Relaxation rate of a birth–death process with saturable gain

A count n = 0, 1, 2, … rises by one at rate b(n) = 8n²/(n² + 1) + 8(n + 1)/(n + 7) (cooperative self-activation + saturable gain) and falls by one at rate d(n) = 0.5n(n − 1) + min(n, 4) (pairwise competition + service). Bound the generator's gap Δ, with no cut-off on n.

Bounds are rounded outwards (lower ones down, upper ones up), and the constant B in Hardy's inequality is rounded up. Percentages come from the printed bounds.

For any observable f, the differences f(n+1) − f(n) decay under a tridiagonal matrix whose row n is −d(n), a(n) = b(n) + d(n+1), −b(n+1). Constants drop out, so its lowest level is Δ. A positive trial vector with successive ratios v(n) gives Chen's Barta-type bound Δ ≥ inf κ(n), κ = a(n) − d(n)/v(n−1) − b(n+1)v(n).
With v = 1, κ = (n⁷ + 17n⁶ + 89n⁵ + 111n⁴ + 88n³ − 250n² − 1000n − 544)/[(n + 8)(n + 7)(n² + 1)(n² + 2n + 2)] for n ≥ 4, and runs −27/7, −16/15, 5/3, 3.23, 3.47, 4.60, …. Its least value is at n = 0, and gives no bound.

From π(n+1)/π(n) = b(n)/d(n+1), the equilibrium π runs 0.057, 0.066, 0.13, 0.20, 0.21, 0.16, 0.10, 0.049, 0.019, 0.0060, …, with median 4. Hardy's inequality gives Δ ≥ 1/(4B), where B is the largest product of a tail's probability and the resistance Σ1/(πb) between it and the median. From the unrounded π, the largest on each side are 0.0574 × 19.1 for n ≤ 0 and 0.177 × 0.955 for n ≥ 6. So Δ ≥ 1/(4 × 1.1) ≥ 0.227.

To force κ ≥ x, take p(n) = b(n+1)v(n) from the pivots p(n) = a(n) − x − b(n)d(n)/p(n−1). Long values of b, d and a are shown to five digits, but used unrounded:
n | b | d | a | p at x = 0.95, rounded down | at 0.97, up
0 | 8/7 | 0 | 15/7 | 1.19 | 1.18
1 | 6 | 1 | 9 | 3 | 2.95
2 | 136/15 | 3 | 226/15 | 5.05 | 4.88
3 | 10.4 | 6 | 20.4 | 7.09 | 6.65
4 | 2088/187 | 10 | 4706/187 | 8.46 | 7.41
5 | 152/13 | 14 | 399/13 | 10.3 | 7.64
6 | 5816/481 | 19 | 37.091 | 13.8 | 6.06
7 | 2172/175 | 25 | 7772/175 | – | −7.76
As p(6) ≥ b(7), continue with v = 1. Then κ(7 + j) − 0.95 ≥ (20j⁷ + 1301j⁶ + 35519j⁵ + 527559j⁴ + 4610241j³ + 23737510j² + 66726950j + 78958500)/[20(j + 14)(j + 15)(j² + 16j + 65)(j² + 14j + 50)] ≥ 0, so Δ ≥ 0.95. The pivot −7.76 shows that a finite block has a level at or below 0.97, so Δ ≤ 0.97.

The same two tests, with x optimized:
pivots kept | tail v | Δ ≥ | Δ ≤ | width over the best upper bound | seconds
2 | 1 | none | 1.36 | – | 0.3
3 | 1 | 0.101 | 1.13 | 107% | 0.4
5 | 1 | 0.898 | 0.998 | 10% | 0.4
7 | 1 | 0.9566 | 0.9668 | 1.1% | 0.3
9 | 1 | 0.96059 | 0.96129 | 0.073% | 0.3
10 | 1 | 0.960754 | 0.96091 | 0.016% | 0.3
12 | 1 | 0.960789 | 0.960794 | <0.001% | 0.3

So 0.960789 ≤ Δ ≤ 0.960794, a width of under 0.001% of the upper bound. Hardy reaches 24% of that bound. The test function n has ⟨b⟩/Var n ≈ 10.11/3.710, about 2.84 times that bound (uncertified).